Bottom of the lowest band, from local energies, in a simple cubic lattice with space group Pm3̄m

A particle in the infinite continuum has H = −∇² + V, where

V = −0.3 C₁ + C₂ + 0.4 C₃
C₁ = cos(x + y) + cos(x − y) + cyclic
C₂ = cos x cos y cos z
C₃ = cos 2x + cos 2y + cos 2z

Lengths are in units of a/2π and energies of (2πħ/a)²/2m, for a cube of side a. Reciprocal vectors G = (h, j, l) have integer entries, and |G|² = h² + j² + l². Bound the least energy E₀, which is measured from V's mean. “+ cyclic” adds the two images, under x → y → z → x, of all the terms before it in its sum.

Bounds are rounded outwards (lower ones down, upper ones up). Percentages come from the printed numbers.

Term by term V ≥ −(0.3×6 + 1×1 + 0.4×3) = −4, and subdividing the cell proves V ≥ v = −1.61. To improve on E₀ ≥ −1.61, write H = (∇ + ∇S)†·(∇ + ∇S) + ε, with S real and periodic. Here ε = V + ∇²S − |∇S|² is the local energy of exp(−S). The first term is nonnegative and annihilates exp(−S), so min ε ≤ E₀ ≤ max ε (Barta).

Build S from C₁, C₂ and C₃. Each symmetrized wave C below has −∇²C = tC, so its coefficient in ∇Cᵢ·∇Cⱼ is that in CᵢCⱼ times (tᵢ + tⱼ − t)/2.

wave | t | size at most
C₁ | 2 | 6
C₂ | 3 | 1
C₃ | 4 | 3
C₄ = cos x + cos y + cos z | 1 | 3
C₅ = cos 2x cos y + cos 2x cos z + cyclic | 5 | 6
C₆ = cos 2x cos y cos z + cyclic | 6 | 3
C₇ = cos(2x + 2y) + cos(2x − 2y) + cyclic | 8 | 6
C₈ = cos 2x cos 2y cos z + cyclic | 9 | 3
C₉ = cos 3x cos y + cos 3x cos z + cyclic | 10 | 6
C₁₀ = cos 3x cos y cos z + cyclic | 11 | 3
C₁₁ = cos 2x cos 2y cos 2z | 12 | 1
C₁₂ = cos 4x + cos 4y + cos 4z | 16 | 3

C₁² = 3 + 2 C₁ + 2 C₃ + 4 C₆ + (1/2) C₇, so |∇C₁|² = 6 + 2 C₁ − 4 C₆ − C₇
C₁C₂ = (1/2) C₄ + (1/2) C₅ + (1/2) C₈, so ∇C₁·∇C₂ = C₄ − C₈
C₁C₃ = C₁ + 2 C₆ + C₉, so ∇C₁·∇C₃ = 2 C₁ − 2 C₉
C₂² = 1/8 + (1/8) C₃ + (1/16) C₇ + (1/8) C₁₁, so |∇C₂|² = 3/8 + (1/8) C₃ − (1/16) C₇ − (3/8) C₁₁
C₂C₃ = (3/2) C₂ + (1/2) C₁₀, so ∇C₂·∇C₃ = 3 C₂ − C₁₀
C₃² = 3/2 + C₇ + (1/2) C₁₂, so |∇C₃|² = 6 − 2 C₁₂

For S = s₁C₁ + s₂C₂ + s₃C₃, ε has mean −6 s₁² − 0.375 s₂² − 6 s₃², and its terms include C₁ times −0.3 − 2 s₁ − 2 s₁² − 4 s₁s₃, C₂ times 1 − 3 s₂ − 6 s₂s₃ and C₃ times 0.4 − 4 s₃ − 0.125 s₂².

The coefficients −0.15, 1/3 and 0.1 would make ∇²S cancel V. Tuned for a term-by-term estimate, S = −0.12 C₁ + 0.28 C₂ + 0.097 C₃ gives
ε = −0.172254 − 0.04224 C₁ − 0.00296 C₂ + 0.0022 C₃ + 0.0672 C₄ + 0.0576 C₆ + 0.0193 C₇ − 0.0672 C₈ − 0.04656 C₉ + 0.05432 C₁₀ + 0.0294 C₁₁ + 0.018818 C₁₂.
The waves add up to at most 1.4830 in size, so E₀ ≥ −1.656, which is no better than v.

Tuned for the true minimum, S = −0.15 C₁ + 0.13 C₂ + 0.066 C₃ gives
ε = −0.1674735 − 0.0054 C₁ + 0.55852 C₂ + 0.1338875 C₃ + 0.039 C₄ + 0.09 C₆ + 0.02355625 C₇ − 0.039 C₈ − 0.0396 C₉ + 0.01716 C₁₀ + 0.0063375 C₁₁ + 0.008712 C₁₂.
At (π/2, π/2, π/2), ε ≈ −0.408, and subdivision proves −0.418 ≤ ε ≤ 1.02 everywhere.

Since min ε is concave in S, it can be maximized numerically, and then proved by subdivision. The listed waves join S in order of their terms' sizes in the last ε above. The shortfall is measured from the upper end of −0.22614 ≤ E₀ ≤ −0.22613, which Ritz's method and a Schur complement give in 875 fully symmetric functions (the ground state is positive, so it has that symmetry).

waves in S | rounded coefficients of C₁, C₂, C₃ | E₀ ≥ | relative shortfall | time
C₁, C₂ and C₃ | −0.15, 0.12, 0.067 | −0.414 | 83% | 0.9 s
+ C₆, C₉ | −0.16, 0.19, 0.082 | −0.346 | 53% | 0.5 s
+ C₄, C₇, C₈ | −0.14, 0.23, 0.087 | −0.278 | 23% | 0.6 s
+ C₅, C₁₀, C₁₁, C₁₂ | −0.14, 0.24, 0.090 | −0.265 | 17% | 0.8 s
+ 12 more from the previous row's ε | −0.14, 0.26, 0.096 | −0.2317 | 2.5% | 1.6 s

The dual of the first row minimizes the energy over densities subject only to the uncertainty relation ⟨−∇²⟩ ≥ ⟨C₁⟩²/⟨6 + 2 C₁ − 4 C₆ − C₇⟩ and those for other mixtures of C₁, C₂ and C₃. These means are uncertified:

mean of | relaxed density | ground state
C₁ | 1.6 | 1.1
C₂ | −0.20 | −0.11
C₃ | 0.016 | −0.055
−∇² | 0.28 | 0.24

Second-order perturbation theory gives −0.3²×3/2 − 1²×(1/8)/3 − 0.4²×(3/2)/4 ≈ −0.2367, which is provably too low, by about 4.7% of |E₀|.